Bose–Bose mixture on the square–octagon lattice at filling 1/2 + 1/4

Each site of the infinite square–octagon lattice (the 4.8.8 tiling, whose squares are joined by link bonds) holds any number of bosons a and b, with n = n_a + n_b. A site has 2 square bonds and 1 link bond.
H = −Σ_square K_ij − ¼ Σ_link K_ij + Σ u_i, with K_ij = a_i†a_j + b_i†b_j + h.c. and u = 8n_a(n_a − 1) + 8n_b(n_b − 1) + 8n_a n_b.
Bound e, the lowest energy per site at mean density ⟨n_a⟩ = 1/2 and ⟨n_b⟩ = 1/4.

Bounds and percentage ranges are rounded outwards (lower ends down, upper ends up), and the tail's coefficients down. Gaps and other percentages come from the printed numbers.

Anderson's bound writes H as a sum of overlapping cluster Hamiltonians h, each at least its lowest level. A chemical potential handles the density: replacing u by v = u − 0.23n shifts e by −0.1725. Each h conserves N = Σ n, so small N can be diagonalized (levels at or near the minimum are rounded down, to certified floors). For the tail of large N, h is bounded by a sum of one-site floors, since ±K_ij ≤ n_i + n_j, and minimizing over the composition gives u ≥ 6n² − 8n. Of the coefficients of n_a and n_b, the lower is used for n.
A square bond has h = −K₁₂ + (4/9)(v₁ + v₂). On |a, b⟩, |ab, 0⟩ (symmetrized) it is [−46/225, −2; −2, 754/225]. For N = 0…2 the lowest levels, with their (N_a, N_b), are 0, −1.1023 (1, 0), −1.1026 (1, 1). For whole n the floor is (8/3)n² − 4.6578n ≥ 3n − 4.9912 on each end, so h ≥ 3N − 9.9824, which is at least −0.9824 from N = 3 on.
A link bond has 1/4 times the h of a square bond.
So e ≥ 0.1725 − 1.1026 + 1/2 × (−0.2757) ≥ −1.068.

For the star of bonds around a site, let h be 0.55u − 0.44n_a − 0.27n_b at the centre, plus the mean of 0.43u − 0.26n_a − 0.12n_b − K over its 2 square neighbours, plus 0.02u + 0.05n_a + 0.06n_b − 0.125K for its link neighbour. For N = 0…6 the lowest levels, with their (N_a, N_b), are 0, −1.018 (1, 0), −1.308 (1, 1), −1.3173 (2, 1), −1.196 (3, 1), −0.959 (3, 2), −0.436 (4, 2), and none is below 0.256 from there to N = 9. For whole n the floor is 3.3n² − 5.965n ≥ n − 3.665 on the centre, 1.29n² − 2.35n ≥ n − 2.06 on each of 2 tips and 0.12n² − 0.235n ≥ n − 3.175 on one tip, so h ≥ N − 10.96, which is at least −0.96 from N = 10 on. The stars add up to H with u replaced by u − 0.65n_a − 0.33n_b, so e ≥ 0.4075 − 1.3173 ≥ −0.910.

Trial states bound e from above. The best Gutzwiller product of one-site states that was found has probabilities P(0), P(1), … ≈ 0.275, 0.701, 0.024, <0.001, … with |⟨a⟩| = 0.49 and |⟨b⟩| = 0.37. From its unrounded amplitudes, on-site energy 0.245 and hopping −0.854 give e ≤ −0.609. Products of clusters of 2 sites, holding 1/2 of the square bonds, give −0.668. Those of 3 sites, holding 1/2 of the square bonds and 1/3 of the link bonds, give −0.671.

In the table, a cluster's bonds first have equal weights within a class, each with its share of its ends. Then each u, n_a, n_b and bond gets its own weight. The chemical potential is optimized for every entry. Sectors up to the listed N (lower for a row's smaller clusters) are certified one by one, on symmetric states, which hold the lowest level by Perron–Frobenius. Gaps from the reweighted bounds to −0.671 are relative to T = 0.915, the size of the hopping energy in the cluster product.
clusters | sites | N ≤ | states in the largest sector | e ≥ (equal) | e ≥ (reweighted) | gap | seconds
bonds | 2, 2 | 18 | 50 | −1.068 | −1.068 | 43% | 1
pairs of adjacent bonds of one class + link bonds | 3, 2 | 6 | 52 | −0.965 | −0.950 | 30% | 0.2
stars | 4 | 10 | 1640 | −0.915 | −0.910 | 26% | 4
4-rings + link bonds | 4, 2 | 7 | 101 | −0.930 | −0.930 | 28% | 0.3

Once averaged over the lattice's symmetries, a state has the same ⟨n⟩, ⟨u⟩ and ⟨K⟩ throughout each class, and reweighting exploits that. The optimum of the equally weighted stars has these uncertified averages:
part | averages | its best share of the class's u or K
α: 1 site of degree 3 | ⟨n⟩ = 0.75, ⟨u⟩ = 0.31 | 0.55
β: 2 sites of degree 1 | ⟨n⟩ = 0.75, ⟨u⟩ = 0.26 | 0.43
γ: 1 site of degree 1 | ⟨n⟩ = 0.75, ⟨u⟩ = 0.11 | 0.02
2 square bonds α–β | ⟨K⟩ = 1.07 | 1.00
1 link bond α–γ | ⟨K⟩ = 0.90 | 1.00
After reweighting, ⟨u⟩ = 0.27 on sites, ⟨K⟩ = 1.06 on square bonds and ⟨K⟩ = 0.98 on link bonds. Leaving the weights of n or of u unoptimized gives −0.910 or −0.915. With all weights free, also making equivalent sites agree on every P(n) up to n = 4 adds nothing visible. At the reweighted optimum (−0.910) the 4-site cluster has N = 3, and P(n) ≈ 0.280, 0.691, 0.029, <0.001, … on a site of degree 3, against 0.275, 0.700, 0.025, <0.001, … in the cluster product. Thus −0.910 ≤ e ≤ −0.671, and the Gutzwiller bound is too high by 6.7% to 33% of T.

With the hopping scaled by s, using reweighted stars:
s | e ≥ | Gutzwiller e ≤
1/4 | −0.167 | −0.114
1/2 | −0.379 | −0.249
3/4 | −0.629 | −0.413
5/4 | −1.216 | −0.839
3/2 | −1.542 (limited by the tail) | −1.100
2 | −2.237 | −1.689
As e is concave in s, the true hopping energy at s = 1 is at least (−2.237 + 0.671)/1 = −1.566 and at most (−0.671 + 0.167)/0.75 = −0.672.